Kerr modes with hopping on an open chain of five sites

The a are boson annihilation operators, with no limit on the numbers n = a†a. Enclose the lowest eigenvalue E₀ of
  (a) H = 2a₁†a₁ + 4a₂†a₂ + 4a₃†a₃ + 6a₄†a₄ + 6a₅†a₅ + 2a₁†²a₁² + a₂†²a₂² + a₃†²a₃² + 2a₄†²a₄² + 2a₅†²a₅² − (12a₁ + 6a₂ + 12a₃ + 12a₄ + 12a₅ + 6a₂†a₁ + 4a₃†a₂ + 6a₄†a₃ + 6a₅†a₄ + h.c.)
  (b) H = −8a₁†a₁ − 8a₂†a₂ + 6a₃†a₃ + 6a₄†a₄ − 8a₅†a₅ + 3a₁†²a₁² + 3a₂†²a₂² + 2a₃†²a₃² + a₄†²a₄² + 2a₅†²a₅² − (2a₁ + 2a₂ + 2a₃ + 2a₄ + 12a₅ + 2a₂†a₁ + a₃†a₂ + 2a₄†a₃ + 2a₅†a₄ + h.c.)
  (c) H = −8a₁†a₁ − 8a₂†a₂ + 6a₃†a₃ − 8a₄†a₄ − 8a₅†a₅ + 2a₁†²a₁² + 3a₂†²a₂² + a₃†²a₃² + a₄†²a₄² + a₅†²a₅² − (6a₁ + 6a₂ + 8a₃ + 4a₄ + 8a₅ + a₂†a₁ + 6a₃†a₂ + a₄†a₃ + a₅†a₄ + h.c.)

Bounds are rounded outwards (lower ones down, upper ones up). Percentages come from the rounded numbers as printed.

(a) With |A|² = A†A, put each term that changes the n's into a square:
  (1/2)|4a₁ − 3a₂|² = 8a₁†a₁ + (9/2)a₂†a₂ − (6a₂†a₁ + h.c.)
  4|a₂ − a₃|² = 4a₂†a₂ + 4a₃†a₃ − (4a₃†a₂ + h.c.)
  (3/10)|4a₃ − 5a₄|² = (24/5)a₃†a₃ + (15/2)a₄†a₄ − (6a₄†a₃ + h.c.)
  (1/2)|3a₄ − 4a₅|² = (9/2)a₄†a₄ + 8a₅†a₅ − (6a₅†a₄ + h.c.)
  6|−2 + a₁|² = 24 + 6a₁†a₁ − (12a₁ + h.c.)
  3|−2 + a₂|² = 12 + 3a₂†a₂ − (6a₂ + h.c.)
  (6/5)|−5 + 2a₃|² = 30 + (24/5)a₃†a₃ − (12a₃ + h.c.)
  6|−2 + a₄|² = 24 + 6a₄†a₄ − (12a₄ + h.c.)
  6|−2 + a₅|² = 24 + 6a₅†a₅ − (12a₅ + h.c.)
Since a†²a² = n(n − 1), what is left is −114 and a function of each whole number n:
  2n₁(n₁ − 1) − 12n₁ ≥ −24, at n₁ = 3
  n₂(n₂ − 1) − (15/2)n₂ ≥ −18, at n₂ = 4
  n₃(n₃ − 1) − (48/5)n₃ ≥ −28, at n₃ = 5
  2n₄(n₄ − 1) − 12n₄ ≥ −24, at n₄ = 3
  2n₅(n₅ − 1) − 8n₅ ≥ −12, at n₅ = 2
The squares are nonnegative, so adding all this gives E₀ ≥ −220.

For an upper bound, take coherent states with α = (1.8, 2, 2.2, 1.8, 1.6), which replace each a and a† by its α. Then ⟨H⟩ = 2·3.24 + 4·4 + 4·4.84 + 6·3.24 + 6·2.56 + 2·10.4976 + 16 + 23.4256 + 2·10.4976 + 2·6.5536 − 24·1.8 − 12·2 − 24·2.2 − 24·1.8 − 24·1.6 − 12·3.6 − 8·4.4 − 12·3.96 − 12·2.88 = −190.9168.

Hence −220 ≤ E₀ ≤ −190.9168, a gap of 15% of the trial energy's depth below the vacuum (at 0).

(b) Take
  2|a₁ − a₂|² = 2a₁†a₁ + 2a₂†a₂ − (2a₂†a₁ + h.c.)
  (1/6)|2a₂ − 3a₃|² = (2/3)a₂†a₂ + (3/2)a₃†a₃ − (a₃†a₂ + h.c.)
  (1/6)|4a₃ − 3a₄|² = (8/3)a₃†a₃ + (3/2)a₄†a₄ − (2a₄†a₃ + h.c.)
  |2a₄ − a₅|² = 4a₄†a₄ + a₅†a₅ − (2a₅†a₄ + h.c.)
  (1/3)|−3 + 2a₁|² = 3 + (4/3)a₁†a₁ − (2a₁ + h.c.)
  (1/3)|−3 + 2a₂|² = 3 + (4/3)a₂†a₂ − (2a₂ + h.c.)
  2|−1 + a₃|² = 2 + 2a₃†a₃ − (2a₃ + h.c.)
  2|−1 + a₄|² = 2 + 2a₄†a₄ − (2a₄ + h.c.)
  6|−2 + a₅|² = 24 + 6a₅†a₅ − (12a₅ + h.c.)
What is left is −34 and
  3n₁(n₁ − 1) − (34/3)n₁ ≥ −50/3, at n₁ = 2
  3n₂(n₂ − 1) − 12n₂ ≥ −18, at n₂ = 2
  2n₃(n₃ − 1) − (1/6)n₃ ≥ −1/6, at n₃ = 1
  n₄(n₄ − 1) − (3/2)n₄ ≥ −3/2, at n₄ = 1
  2n₅(n₅ − 1) − 15n₅ ≥ −36, at n₅ = 4
So E₀ ≥ −319/3 ≥ −106.3334.

For an upper bound, take coherent states with α = (1.5, 1.5, 0.5, 1, 2). Then ⟨H⟩ = −8·2.25 − 8·2.25 + 6·0.25 + 6 − 8·4 + 3·5.0625 + 3·5.0625 + 2·0.0625 + 1 + 2·16 − 4·1.5 − 4·1.5 − 4·0.5 − 4 − 24·2 − 4·2.25 − 2·0.75 − 4·0.5 − 4·2 = −83.5.

Hence −106.3334 ≤ E₀ ≤ −83.5, a gap of 27% of the trial energy's depth below the vacuum (at 0).

(c) Take
  |a₁ − a₂|² = a₁†a₁ + a₂†a₂ − (a₂†a₁ + h.c.)
  6|a₂ − a₃|² = 6a₂†a₂ + 6a₃†a₃ − (6a₃†a₂ + h.c.)
  (1/6)|3a₃ − 2a₄|² = (3/2)a₃†a₃ + (2/3)a₄†a₄ − (a₄†a₃ + h.c.)
  |a₄ − a₅|² = a₄†a₄ + a₅†a₅ − (a₅†a₄ + h.c.)
  3|−2 + a₁|² = 12 + 3a₁†a₁ − (6a₁ + h.c.)
  3|−2 + a₂|² = 12 + 3a₂†a₂ − (6a₂ + h.c.)
  4|−2 + a₃|² = 16 + 4a₃†a₃ − (8a₃ + h.c.)
  (2/5)|−5 + 2a₄|² = 10 + (8/5)a₄†a₄ − (4a₄ + h.c.)
  (4/5)|−5 + 2a₅|² = 20 + (16/5)a₅†a₅ − (8a₅ + h.c.)
What is left is −70 and
  2n₁(n₁ − 1) − 12n₁ ≥ −24, at n₁ = 3
  3n₂(n₂ − 1) − 18n₂ ≥ −36, at n₂ = 3
  n₃(n₃ − 1) − (11/2)n₃ ≥ −21/2, at n₃ = 3
  n₄(n₄ − 1) − (169/15)n₄ ≥ −188/5, at n₄ = 6
  n₅(n₅ − 1) − (61/5)n₅ ≥ −217/5, at n₅ = 7
So E₀ ≥ −443/2 = −221.5.

For an upper bound, take coherent states with α = (1.8, 1.8, 1.8, 2.4, 2.4). Then ⟨H⟩ = −8·3.24 − 8·3.24 + 6·3.24 − 8·5.76 − 8·5.76 + 2·10.4976 + 3·10.4976 + 10.4976 + 33.1776 + 33.1776 − 12·1.8 − 12·1.8 − 16·1.8 − 8·2.4 − 16·2.4 − 2·3.24 − 12·3.24 − 2·4.32 − 2·5.76 = −190.3392.

Hence −221.5 ≤ E₀ ≤ −190.3392, a gap of 16% of the trial energy's depth below the vacuum (at 0).